Bounds on the spin states of a square of two-orbital ions with seven electrons

The cluster has eight orbitals and seven electrons, with model parameters in eV:
- ions A, B, C and D: orbitals a and b at ε = 0, with b raised by 0.5; U = 3, J = 0.7
Each atom has Σ εᵢnᵢ + U Σ nᵢ↑nᵢ↓, plus Kanamori's (U − 5J/2)nᵢnⱼ − 2J Sᵢ·Sⱼ + J(c†ᵢ↑c†ᵢ↓cⱼ↓cⱼ↑ + h.c.) for each pair of its orbitals. The hopping −t Σσ (c†ᵢσ cⱼσ + h.c.) has t = 0.8 for A(a)–B(a), B(a)–C(a), C(a)–D(a) and A(a)–D(a); t = 0.4 for A(b)–B(b), B(b)–C(b), C(b)–D(b) and A(b)–D(b).

E(S) is this finite model's lowest energy with total spin S, measured from 4.2 eV, the rounded minimum without hopping. Which spin is lowest, and how much of the Hilbert space does a proof need?

Bounds are rounded outwards (lower ones down, upper ones up, after a tiny safety margin that can shift even round values). Unless stated otherwise, differences and percentages come from the printed numbers.

Write n(s) for an atom with n electrons and spin s. The atomic multiplets used below are
- A, B, C and D: 0(0) at 0; 1(1/2) at 0 and 0.5; 2(1) at 1.4; 2(0) at 2.640 and 2.8; 3(1/2) at 6 and 6.5

Sort the states of spin S into classes by the multiplet on each atom, merging classes that differ by a symmetry of the bond pattern. If a state's parts have lengths xₖ, then ⟨H⟩ ≥ Σ fₖxₖ² − 2Σ τₖₗxₖxₗ, where fₖ is class k's atomic energy and τₖₗ, for l < k, is the norm of the hopping between two classes. So this comparison matrix's lowest eigenvalue bounds E(S) from below. H also conserves the parity of the electron count in each of {A(a), B(a), C(a), D(a)} and {A(b), B(b), C(b), D(b)}, so each parity sector can have its own matrix, and E(S) is at least the least of their bounds. Numerically a lowest state lies in (even, odd) for S = 1/2 and (odd, even) for S = 7/2. There the matrix has 118 classes for S = 1/2 and one class for S = 7/2, of which the table lists the main ones. Hopping within a class lowers f by the amount shown.

class | A B C D | f | τ to earlier rows, S = 1/2 | τ to earlier rows, S = 7/2 | x² at the bound, S = 1/2 | true weight
1 | 2(1) 2(1) 2(1) 1(1/2) | 0 | 0.566 within | no such state | 0.189 | 0.602
2 | 2(1) 2(1) 2(1) 1(1/2) | 0.5 | no such state | 1.60 within | – | –
3 | 2(1) 2(0) 2(1) 1(1/2) | 1.4 | – | no such state | 0.028 | 0.001
4 | 2(1) 2(1) 2(0) 1(1/2) | 1.4 | 0.447 to 1, 0.490 to 3, 0.200 within | no such state | 0.079 | 0.051
5 | 2(1) 2(0) 2(1) 1(1/2) | 1.74 | – | no such state | 0.021 | 0.001
6 | 2(1) 2(1) 2(0) 1(1/2) | 1.74 | 1.12 to 1, 0.503 to 4, 0.980 to 5, 0.0838 within | no such state | 0.078 | 0.100
7 | 2(1) 2(0) 2(0) 1(1/2) | 2.8 | 0.346 to 4, 0.200 within | no such state | 0.019 | 0.006
8 | 3(1/2) 1(1/2) 2(1) 1(1/2) | 6 + 0.5 + 1.4 − 4.2 = 3.7 | 1.26 to 1, 0.800 to 3, 0.566 to 4, 1.01 to 5, 0.356 to 6, 0.566 to 7 | no such state | 0.072 | 0.051
9 | 3(1/2) 2(1) 1(1/2) 1(1/2) | 6 + 1.4 + 0.5 − 4.2 = 3.7 | 1.26 to 1, 0.800 to 3, 0.566 to 4, 0.566 to 7, 0.400 to 8 | no such state | 0.058 | 0.045
10 | 3(1/2) 2(1) 1(1/2) 1(1/2) | 6 + 1.4 + 0.5 − 4.2 = 3.7 | 0.503 to 5, 0.711 to 6, 0.800 to 8, 0.800 to 9 | no such state | 0.034 | 0.004
11 | 3(1/2) 1(1/2) 2(1) 1(1/2) | 6.5 + 1.4 − 4.2 = 3.7 | 0.894 to 1, 0.490 to 3, 0.400 to 4, 0.346 to 7 | no such state | 0.025 | 0.025
12 | 3(1/2) 2(1) 1(1/2) 1(1/2) | 6.5 + 1.4 − 4.2 = 3.7 | 0.632 to 1, 0.400 to 3, 0.283 to 4, 0.283 to 7, 0.490 to 11, 0.400 within | no such state | 0.024 | 0.016
13 | 3(1/2) 2(1) 2(1) 0(0) | 4.6 | 1.26 to 1, 0.566 to 4, 0.356 to 6, 0.400 to 9, 0.800 to 10 | no such state | 0.027 | 0.040
14 | 3(1/2) 1(1/2) 2(0) 1(1/2) | 5.1 | 0.980 to 4, 0.566 to 7, 0.346 to 9, 0.693 to 10 | no such state | 0.017 | 0.002
the rest | … | … | … | … | 0.329 | 0.056

With their entries unrounded, the whole matrices' lowest eigenvalues are at least −4.257 and −1.101. Next, keep all states below a cut in f. Alone they give an upper bound. Keeping their coupling to the rest, whose own block is replaced by floors from its comparison matrix, gives a lower bound. For S = 1/2 the cuts keep 32, 212, 1224 and 2160 of 2352 states. The last row is a verified diagonalization, and the others took 39 s in all.

method | E(1/2) | E(3/2) | E(5/2) | E(7/2)
classes by charge alone | ≥ −4.033 | ≥ −3.841 | ≥ −2.901 | ≥ −1.101
classes by multiplet | ≥ −4.257 | ≥ −3.980 | ≥ −2.694 | ≥ −1.101
classes by multiplet and parity | ≥ −4.257 | ≥ −3.980 | ≥ −2.694 | ≥ −1.101
cut at 1 eV | [−4.257, −0.631] | [−3.980, −0.794] | [−2.655, −0.942] | [−1.101, −1.099]
cut at 3 eV | [−4.185, −1.003] | [−3.567, −1.056] | [−2.356, −1.094] | [−1.101, −1.099]
cut at 6 eV | [−2.373, −2.176] | [−2.101, −2.045] | [−2.008, −2.007] | [−1.101, −1.099]
cut at 10 eV | [−2.284, −2.279] | [−2.090, −2.089] | [−2.008, −2.007] | [−1.101, −1.099]
all states | [−2.2828, −2.2827] | [−2.0900, −2.0899] | [−2.0072, −2.0071] | [−1.1001, −1.0999]

For S = 1/2 the multiplet bound in the sector shown misses the last row's upper end by 1.9743 eV, or 86% of |E(1/2)|, which measures the gain from hopping. Making the true state's couplings between classes all negative accounts for 4% of the unrounded slack; that part is interference around loops of classes. Finer classes needn't help: for S = 1/2 and 3/2, splitting the charge classes by multiplet lowers the bound. The ground state is a doublet, and the quartet is 192.7 to 192.9 meV higher. Given its upper bound, the rows down to the cut at 6 eV already exclude the other spins shown.

With every hopping scaled, the bound by multiplet and parity and a numerical eigenvector give these brackets.

factor | E(1/2) | E(3/2) | E(5/2) | E(7/2) | width/|E(1/2)|
0.25 | [−0.319, −0.246] | [−0.336, −0.237] | [−0.316, −0.226] | [−0.20001, −0.19999] | 30%
0.5 | [−1.133, −0.748] | [−1.132, −0.695] | [−0.915, −0.639] | [−0.40001, −0.39999] | 51%
1.5 | [−8.097, −4.191] | [−7.399, −3.920] | [−4.786, −3.742] | [−1.90001, −1.89999] | 93%
2 | [−12.125, −6.281] | [−10.965, −6.022] | [−6.983, −5.608] | [−2.70001, −2.69999] | 93%